Two-dimensional H in a strip of width 12, odd in x: a lower bound from the local energy, built term by term

An electron moves in the xz plane at distance r from a charge 1 fixed at the origin, and at distance ρ from the z axis. A hard wall confines it to ρ ≤ 6. E is the lowest level that is odd in x. In atomic units
  H = −∇²/2 + V, with V = −1/r.
A large variational calculation gives E ≈ −0.211176 (computed). The task is to prove a lower bound without a basis set.

The configurations are 0 ≤ ρ ≤ r with ρ ≤ 6. The lowest state is unique and has no nodes beyond those that its symmetry forces, so it is χ times a function of r and ρ², where χ = x. As ∇²χ = 0, ∇²(χf) = χΔf, where Δf = ∇²f + 2∇χ·∇f/χ. Then, off the axis,
  |∇r|² = 1, |∇ρ|² = 1, ∇r·∇ρ = ρ/r, Δr = 3/r, Δρ = 2/ρ.

The local energy of φ = χ exp(−S) is
  W = Hφ/φ = V + ΔS/2 − |∇S|²/2.
For any state ψ of this form, integration by parts gives ⟨ψ|H − W|ψ⟩ = ∫|∇ψ − ψ∇φ/φ|²/2 ≥ 0, so E ≥ inf W (Barta's inequality). Here S must be finite inside the region. It may have cusps, but no kink across a line, which would add a delta function to W. W is concave in the coefficients of S, so optimizing them is a convex problem with one constraint for each configuration, and only a few constraints are active. Adding a multiple of f to S changes W at the rate Δf/2 − ∇S·∇f. It can raise the best bound by at most its coefficient times the sum of these rates, weighted by the active constraints' Lagrange multipliers. Limits are for ε → 0⁺. Where W diverges, the constraint is that its leading coefficient is not negative, and the rates are those of that coefficient. The rates use the printed coefficients. Multipliers and optimized values are only computed. The multipliers add up to 1, apart from those where W diverges, and negligible ones are left out. “Proved” means that W ≥ the bound, with its denominators cleared, was verified rigorously for all configurations by Bernstein subdivision. Proved bounds are rounded down, and the gaps and their percentages come from the bounds and E as printed.

Start with S = αr + β ln(36 − ρ²), for which
  W = (3α − 2)/(2r) − α²/2 − 3β/(36 − ρ²) + 2αβρ²/(r(36 − ρ²)) − 2(β² + β)ρ²/(36 − ρ²)².
With β = 0 and α = 0.667, E ≥ −0.2225 is proved, which leaves a gap of 0.011 to the computed E.
At the optimum, the active constraints are:
  (1) r = 3.2, ρ = 3 (at 70° to the axis): W = −α²/2 + 5αβ/24 − 2β²/81 + 15α/32 − 11β/81 − 5/16, multiplier 0.86
  (2) r = 0.44, ρ = 0.4 (at 65° to the axis): multiplier 0.07
  (3) r = 4.3, ρ = 4.3 (perpendicular to the axis): multiplier 0.07
Constraint (3) lies on r = ρ, where
  W = (3α − 2)/(2ρ) − 3β/(36 − ρ²) − 2βρ²/(36 − ρ²)² − (α − 2βρ/(36 − ρ²))²/2.

Each new term comes from a scan of simple ones, with constants sized from the variational wave function. Every candidate in turn is added, with all the coefficients roughly optimized, and one is picked by how much of the gap it closes, with a penalty for a long Δf. The other candidates shown are sampled afterwards, favouring those that gain, but leaving out any that beat it or nearly tie. Pairs of the candidates shown are tried too, though some may be skipped. A pair is kept only if it looks clearly better than those tried that include the term picked and have no tiny coefficient. The search also tries dropping a term that it added earlier, or changing any constant in it. These tries are reported only when they are adopted.

Round 1. About 60 candidates are tried for a term γf, including these:
  f = ρ⁴/r³, Δf = 20ρ²/r³ − 21ρ⁴/r⁵.
  f = ρ², Δf = 6.
  f = ρ⁴, Δf = 20ρ².
  f = ln(20 + ρ²), Δf = 6/(20 + ρ²) − 4ρ²/(20 + ρ²)².
  f = rρ²/(1 + r), Δf = 6r/(1 + r) + 7ρ²/(r(1 + r)) − 9ρ²/(1 + r)² + 2rρ²/(1 + r)³.
The rates are left out, because not all their weighted sums are reliable.
With all the coefficients optimized again:
  f | best γ | bound
  ρ⁴/r³ | no gain (meaning under about 1% of what is left to gain)
  ρ² | −0.016 | −0.2171
  ρ⁴ | no gain
  ln(20 + ρ²) | −0.074 | −0.2216
  rρ²/(1 + r) | −0.013 | −0.2211
Keep ρ², so that S = αr + β ln(36 − ρ²) + γρ².
With γ = −0.016, β = −0.64 and α = 0.667, E ≥ −0.2172 is proved, which leaves a gap of 0.0060.
At the optimum, the active constraints are:
  (1) r = 0.9, ρ = 0.9 (perpendicular to the axis): multiplier 0.36
  (2) r = 4.26, ρ = 4.26 (perpendicular to the axis): multiplier 0.36
  (3) r = 1/ε, ρ = 0 (far away, along the axis): W → −α²/2 − β/12 + 3γ, multiplier 0.28

Round 2. About 60 candidates are tried for a term δf, including these:
  f = ln(3 + r²), Δf = 8/(3 + r²) − 4r²/(3 + r²)².
  f = rρ²/(10 + r), Δf = 6r/(10 + r) + 7ρ²/(r(10 + r)) − 9ρ²/(10 + r)² + 2rρ²/(10 + r)³.
  f = r²/(3 + r²), Δf = 72/(3 + r²)³.
  f = r²/(10 + r), Δf = 8/(10 + r) − 7r/(10 + r)² + 2r²/(10 + r)³.
  f = ρ⁴.
  f = r/(5 + ρ²), Δf = 3/(r(5 + ρ²)) − 6r/(5 + ρ²)² − 4ρ²/(r(5 + ρ²)²) + 8rρ²/(5 + ρ²)³. It makes ε²W → −δ²/648 at r = 1/ε + 1, ρ = 1, so δ = 0.
  f = r/(2 + ρ²), Δf = 3/(r(2 + ρ²)) − 6r/(2 + ρ²)² − 4ρ²/(r(2 + ρ²)²) + 8rρ²/(2 + ρ²)³. It makes ε²W → −2δ²/81 at r = 1/ε + 1, ρ = 1, so δ = 0.
With all the coefficients optimized again:
  f | rates at (1), (2), (3) | weighted sum | best δ | bound
  ln(3 + r²) | 0.62, −0.23, 0 | 0.14 | 0.00075 | −0.2170
  rρ²/(10 + r) | 0.36, −1.3, 3 | 0.50 | no gain
  r²/(3 + r²) | 0.40, −0.044, 0 | 0.13 | 0.0014 | −0.2169
  r²/(10 + r) | 0.23, −0.21, −0.67 | −0.18 | −0.0044 | −0.2170
  ρ⁴ | 6.1, −77, 0 | −26 | −0.00014 | −0.2150
Keep ρ⁴, so that S = αr + β ln(36 − ρ²) + γρ² + δρ⁴.
With δ = −0.00014, γ = −0.0247, β = −0.994 and α = 0.669, E ≥ −0.2151 is proved, which leaves a gap of 0.0039.
At the optimum, the active constraints are:
  (1) r = 1.95, ρ = 1.95 (perpendicular to the axis): multiplier 0.91
  (2) r = 1/ε, ρ = 0 (far away, along the axis): W → −α²/2 − β/12 + 3γ, multiplier 0.05
  (3) r = 5, ρ = 5 (perpendicular to the axis): multiplier 0.04

Round 3. About 55 candidates are tried for a term ηf, including these:
  f = ρ⁴/r³.
  f = ρ²/(30 + r²), Δf = 6/(30 + r²) − 16ρ²/(30 + r²)² + 8r²ρ²/(30 + r²)³.
  f = r²/(3 + r²).
  f = ρ²/(5 + ρ²), Δf = 6/(5 + ρ²) − 14ρ²/(5 + ρ²)² + 8ρ⁴/(5 + ρ²)³.
  f = ρ²/(10 + r), Δf = 6/(10 + r) − 7ρ²/(r(10 + r)²) + 2ρ²/(10 + r)³.
  f = ρ²/(3 + r²), Δf = 6/(3 + r²) − 16ρ²/(3 + r²)² + 8r²ρ²/(3 + r²)³.
With all the coefficients optimized again:
  f | rates at (1), (2), (3) | weighted sum | best η | bound
  ρ⁴/r³ | −0.95, 0, −1.4 | −0.92 | −0.0012 | −0.2142
  ρ²/(30 + r²) | −0.0069, 0, −0.12 | −0.011 | −0.26 | −0.2138
  r²/(3 + r²) | −0.060, 0, −0.046 | −0.056 | −0.0063 | −0.2147
  ρ²/(5 + ρ²) | −0.091, 0.6, −0.072 | −0.056 | −0.0053 | −0.2147
  ρ²/(10 + r) | −0.0010, 0, −0.57 | −0.024 | −0.070 | −0.2140
  ρ²/(3 + r²) | −0.21, 0, −0.082 | −0.19 | −0.0042 | −0.2143
Keep ρ²/(30 + r²), so that S = αr + β ln(36 − ρ²) + γρ² + δρ⁴ + ηρ²/(30 + r²).
With η = −0.3, δ = −0.00034, γ = −0.016, β = −1 and α = 0.67, E ≥ −0.2139 is proved, which leaves a gap of 0.0027.
At the optimum, the active constraints are:
  (1) r = 3.43, ρ = 3.43 (perpendicular to the axis): multiplier 0.52
  (2) r = 1.5, ρ = 0 (along the axis): W = −α²/2 + α − β/12 + 3γ + 4η/43 − 2/3, multiplier 0.31
  (3) r = 1.4, ρ = 1.4 (perpendicular to the axis): multiplier 0.17
  (4) r = 6, ρ = 6 − ε (at the wall, perpendicular to the axis): ε²W → −β²/2 − β/2, multiplier 0.013
Constraint (2) lies on ρ = 0, where
  W = (3α − 2)/(2r) − α²/2 − β/12 + 3γ + 3η/(30 + r²).

Round 4. About 50 candidates are tried for a term ζf, including these:
  f = ρ⁴/(10 + r)⁴, Δf = 20ρ²/(10 + r)⁴ − 44ρ⁴/(r(10 + r)⁵) + 20ρ⁴/(10 + r)⁶.
  f = ρ²/(10 + r²), Δf = 6/(10 + r²) − 16ρ²/(10 + r²)² + 8r²ρ²/(10 + r²)³.
  f = rρ², Δf = 6r + 7ρ²/r. It makes ε²W → −2ζ² at r = 1/ε + 1, ρ = 1, so ζ = 0.
  f = ρ⁴/(30 + r²), Δf = 20ρ²/(30 + r²) − 24ρ⁴/(30 + r²)² + 8r²ρ⁴/(30 + r²)³.
  f = ln(5 + ρ²), Δf = 6/(5 + ρ²) − 4ρ²/(5 + ρ²)².
  f = ρ²/(3 + r)², Δf = 6/(3 + r)² − 14ρ²/(r(3 + r)³) + 6ρ²/(3 + r)⁴.
  f = ρ⁴/(10 + r)³, Δf = 20ρ²/(10 + r)³ − 33ρ⁴/(r(10 + r)⁴) + 12ρ⁴/(10 + r)⁵.
With all the coefficients optimized again:
  f | rates at (1), (2), (3), (4) | weighted sum | best ζ | bound
  ρ⁴/(10 + r)⁴ | −0.00096, 0, 0.00048, 0 | −0.00042 | −5.3 | −0.21297
  ρ²/(10 + r²) | −0.116, 0.245, 0.0173, 0 | 0.019 | 0.055 | −0.21334
  ρ⁴/(30 + r²) | −0.55, 0, 0.34, 0 | −0.23 | −0.0095 | −0.21267
  ln(5 + ρ²) | −0.21, 0.6, 0.077, 0 | 0.090 | 0.022 | −0.21329
  ρ²/(3 + r)² | −0.055, 0.15, −0.011, 0 | 0.016 | 0.039 | −0.21352
  ρ⁴/(10 + r)³ | −0.011, 0, 0.0061, 0 | −0.0047 | −0.50 | −0.21288
Keep ρ⁴/(30 + r²), so that S = αr + β ln(36 − ρ²) + γρ² + δρ⁴ + ηρ²/(30 + r²) + ζρ⁴/(30 + r²).
With ζ = −0.009, η = −0.45, δ = −0.00022, γ = −0.0107, β = −0.998 and α = 0.6717, E ≥ −0.21271 is proved, which leaves a gap of 0.0015.

In all, S = 0.6717r − 0.998 ln(36 − ρ²) − 0.0107ρ² − 0.00022ρ⁴ − 0.45ρ²/(30 + r²) − 0.009ρ⁴/(30 + r²)
gives E ≥ −0.21271. The gap is 14% of the first one. Optimized, all the terms give −0.21267, and leaving out one that was added earlier would give:
  without ρ²: −0.2150
  without ρ⁴: −0.2136
  without ρ²/(30 + r²): −0.2149